Lowest level of a quantum-well structure with 200 meV barriers

In this cross-section the outer rectangles reach to infinity. The inner columns are 6, 8 and 6 nm wide, and the inner row is 3 nm high.

  1   [2]   3   [4]   5
  6   [7]  [8]  [9]  10
 11   12   13  [14]  15

Brackets mark the well material, with V = 0 and effective mass m = 0.2. Elsewhere V = 200 meV and m = 0.22. Bound the lowest level E of −∇·c∇ + V in the plane, where c = (38.1/m) meV·nm², and its binding energy below the continuum of the quantum wells. Where is the coarse lower bound's slack?

Bounds, including those on the binding energy, are rounded outwards (lower ones down, upper ones up). Gaps and binding energies come from the printed bounds.

In meV and nm, c = 190.5 in the well and 173.2 outside. Motion along any one column or row costs at least that line's one-dimensional lowest level ε.

line | well widths | ε ≥
column 1, 6, 11 | no well | 200
column 2, 7, 12 | unbounded | 0
column 3, 8, 13 | 3 nm | 70.4
column 4, 9, 14 | unbounded | 0
column 5, 10, 15 | no well | 200
row 1, 2, 3, 4, 5 | 6 nm and 6 nm | 28.7
row 6, 7, 8, 9, 10 | 20 nm | 3.8
row 11, 12, 13, 14, 15 | 6 nm | 28.7

The outermost lines put the continuum's edge between 28.7264 and 28.7265. With ε as the potential along the other axis, and the smaller c throughout, the adiabatic bound is E ≥ 22.8 by columns and 22.9 by rows. Hard walls around a 6 nm strip give E ≤ 190.5×π²/36 ≤ 52.3, too high to show binding.

Hersch's method gives each shared border its own number p, and adds p∫ψ² over that border to the energy on one side and −p∫ψ² on the other, which changes nothing in total. Each rectangle then separates into intervals with these Robin coefficients at their ends (c∂ψ/∂n + pψ = 0), and E is at least the lowest rectangle's level. The table gives each interval's two coefficients and its ground state, with rounded constants and coordinates measured within the rectangle, and adds up the exact levels, each rounded down.

rectangle | x ends: ground state | y ends: ground state | level ≥
1 | (open, −172): exp(0.993x) | (−2, open): exp(−0.0115y) | 200 − 170.9 − 0.1 = 29.0
2 | (172, 152): sin(0.382x + 0.40) | (−10, open): exp(−0.0525y) | 27.8 − 0.6 = 27.2
3 | (−152, −156): cosh(0.901x − 2.2) | (−74, open): exp(−0.427y) | 200 − 140.6 − 31.7 = 27.7
4 | (156, 172): sin(0.384(6−x) + 0.40) | (−12, open): exp(−0.0630y) | 28.0 − 0.8 = 27.2
5 | (−172, open): exp(−0.993x) | (−8, open): exp(−0.0462y) | 200 − 170.9 − 0.4 = 28.7
6 | (open, −180): exp(1.04x) | (64, 2): cos(0.306y − 0.88) | 200 − 187.1 + 16.1 = 29.0
7 | (180, −42): sinh(0.194x + 0.21) | (184, 10): sin(0.426y + 0.42) | −7.2 + 34.5 = 27.3
8 | (42, −52): cosh(0.274x + 1.1) | (76, 74): cos(0.467y − 0.71) | −14.3 + 41.5 = 27.2
9 | (52, 174): sin(0.322(6−x) + 0.34) | (12, 12): cos(0.202y − 0.30) | 19.7 + 7.7 = 27.4
10 | (−174, open): exp(−1.00x) | (8, 8): cos(0.173y − 0.26) | 200 − 174.9 + 5.2 = 30.3
11 | (open, −160): exp(0.924x) | (open, −64): exp(0.370y) | 200 − 147.9 − 23.7 = 28.4
12 | (160, 126): sin(0.379x + 0.39) | (open, −184): exp(1.06y) | 200 + 24.8 − 195.5 = 29.3
13 | (−126, −154): cosh(0.889x − 1.2) | (open, −76): exp(0.439y) | 200 − 137.0 − 33.4 = 29.6
14 | (154, 172): sin(0.383(6−x) + 0.40) | (open, −12): exp(0.0630y) | 27.9 − 0.8 = 27.1
15 | (−172, open): exp(−0.993x) | (open, −8): exp(0.0462y) | 200 − 170.9 − 0.4 = 28.7

Hence E ≥ 27.1, set by rectangle 14. Subdividing tightens this. Each row below uses the optimal p on its grid for the lower bound, and Rayleigh–Ritz with piecewise biquadratic functions for the upper one. Those end in exponential tails.

parts per inner side | per open side | numbers p | lower | upper | gap/binding | time
1 | 1 | 22 | 27.34 | 30.04 | 414% | 9 ms
2 | 2 | 104 | 27.93 | 28.51 | 89% | 30 ms
4 | 4 | 448 | 28.02 | 28.14 | 18% | 70 ms
8 | 8 | 1856 | 28.059 | 28.080 | 3.2% | 0.5 s
16 | 17 | 8068 | 28.0705 | 28.0749 | 0.68% | 2.9 s

It binds by 0.6515 to 0.6560 meV (the table divides by the first), where the adiabatic bound allows 5.9 and the certificate 1.7.

With undivided rectangles, the best p makes all 15 levels equal, and their Lagrange multipliers act as probabilities. On the best trial state the 15 inequalities have a total slack of 28.0749 − 27.34 ≈ 0.73. The shares, uncertified, are:

rectangle | multiplier | trial probability | slack
4 | 38.6% | 40.0% | 6.2%
14 | 38.7% | 40.0% | 6.2%
9 | 15.0% | 14.6% | 16.7%
8 | 3.7% | 1.6% | 12.2%
3 | 1.0% | 1.0% | 29.2%
13 | 1.0% | 1.0% | 29.3%
5, 15 (each) | 0.7% | 0.8% | <0.1%
the other seven together | 0.5% | 0.3% | 0.1%
sum as rounded | 99.9% | 100.1% | 99.9%